Completing the square for H₇⁶⁺ as a centred hexagon

Nucleus 1 (charge 1) is at (0,0,0); nuclei 2–7 (charge 1) are at height z = 0, 2 from the z axis, at azimuths 0°, 60°, …, 300°. They are held fixed. An electron in ℝ³, at distances r₁, …, r₇ from them, has H = −½Δ − 1/r₁ − … − 1/r₇ in atomic units. We bound its ground energy E from below by an inequality that holds point by point.

Bounds are rounded outwards (lower ones down, upper ones up). Gaps, and the percentages of them closed, come from the printed numbers.

For any real vector field F, ‖∇ψ + Fψ‖² ≥ 0 shows that E is at least the infimum of W = V + ½div F − ½|F|², V being H's potential. With unit vectors uᵢ pointing away from the nuclei, div uᵢ = 2/rᵢ. So F = u₁ + u₂ + u₃ + u₄ + u₅ + u₆ + u₇ cancels V exactly, but reaches |F| = 7 far away and proves only E ≥ −24.5.

The point group D₆h makes the sites within {2–7} equivalent. The distances are
site | to 1 | to 2 | to 3 | to 4 | to 5 | to 6 | to 7
1 | 0 | 2 | 2 | 2 | 2 | 2 | 2
2 | 2 | 0 | 2 | 3.46 | 4 | 3.46 | 2

Keep those cusps but let F = Σ fᵢuᵢ weaken with tᵢ = rᵢ/(rᵢ + 2). Then V + ½div F = Σ [(fᵢ − Zᵢ)/rᵢ + ½uᵢ·∇fᵢ], Zᵢ being the charges. Tuning the coefficients, and then searching among round ones nearby, gives
f₁ = 1 − 0.5t₁ + 2t₁² + 2.5t₁(t₂+t₃+t₄+t₅+t₆+t₇),
f₂ = 1 − 3t₂ − 4.5t₂² + 1.5t₂t₁ + 1.5t₂(t₃+t₇) − 0.5t₂t₅,
and the others by symmetry. Far away every t is 1, so Σ fᵢ = 17.5 + 6×(−2.5) = 2.5 and W = −3.125. At some nearer points, in floating point, with W from the two rounded columns before it:
point | all tᵢ | all fᵢ | V + ½div F | ½F² | W
midway 1–2 | 0.33 0.33 0.46 0.57 0.60 0.57 0.46 | 3.56 0.03 −0.63 −1.11 −1.19 −1.11 −0.63 | −3.321 | 0.216 | −3.537
midway 2–3 | 0.46 0.33 0.33 0.57 0.64 0.64 0.57 | 4.79 0.08 0.08 −1.10 −1.28 −1.28 −1.10 | −3.178 | 0.392 | −3.570
midway 2–4 | 0.33 0.46 0.33 0.46 0.57 0.60 0.57 | 3.56 −0.63 0.03 −0.63 −1.11 −1.19 −1.11 | −3.321 | 0.216 | −3.537
2 beyond 2, seen from the centroid | 0.67 0.50 0.63 0.73 0.75 0.73 0.63 | 8.17 −0.36 −1.14 −1.54 −1.59 −1.54 −1.14 | −1.555 | 0.882 | −2.437
At a nucleus W stays finite, but can depend on the direction of approach: −3.22 at 1 and −3.48 ± 0.11 at 2. The lowest value that a search finds is −3.633, at the distances 2.1, 0.15, 2.1, 3.6, 4.1, 3.6, 2.1 from the nuclei. Points prove nothing between them, so interval arithmetic covers space, up to symmetry, with about 80000 boxes, and proves W ≥ −3.64 in all of them and beyond. Hence E ≥ −3.64.

W is concave in the coefficients, so tuning them is a convex problem. The proved floors below come from unrounded coefficients, tuned with a penalty on their size and a margin far away to spare boxes; the last column is the optimum without those, on sample points and uncertified. If ten million boxes give no proof, the penalty is raised, and the table counts only the last try. Gaps are measured from the top of −3.5010 ≤ E ≤ −3.4996, which 20 Sturmian shells give in 1.2 s.
terms in fᵢ | coefficients | E ≥ | gap/(−E) | boxes | time | optimum
tᵢ | 2 | −4.7 | 34% | 1000 | 0.6 s | −4.67
up to tᵢ² | 4 | −4.38 | 25% | 7000 | 0.6 s | −4.36
up to tᵢ⁴ | 8 | −3.76 | 7.4% | 200000 | 1.1 s | −3.71
up to tᵢ², tᵢtⱼ | 9 | −3.549 | 1.4% | 5000000 | 47 s | −3.546
up to tᵢ³, tᵢtⱼ | 11 | −3.521 | 0.61% | 10000000 | 96 s | −3.520
up to tᵢ⁴, tᵢtⱼ, tᵢ²tⱼ, tᵢtⱼ² | 23 | −3.521 | 0.61% | 3000000 | 27 s | −3.504

From the optimum −4.36, two more powers of tᵢ close 76% of the gap, and the products tᵢtⱼ instead close 95%. Leaving out one product and its symmetric partners lowers the optimum −3.546 to −3.618 for t₁t₂ (2 apart), but widens the fourth row's optimal gap by under a fifth for t₂t₃ (2 apart), t₂t₄ (3.46 apart) or t₂t₅ (4 apart).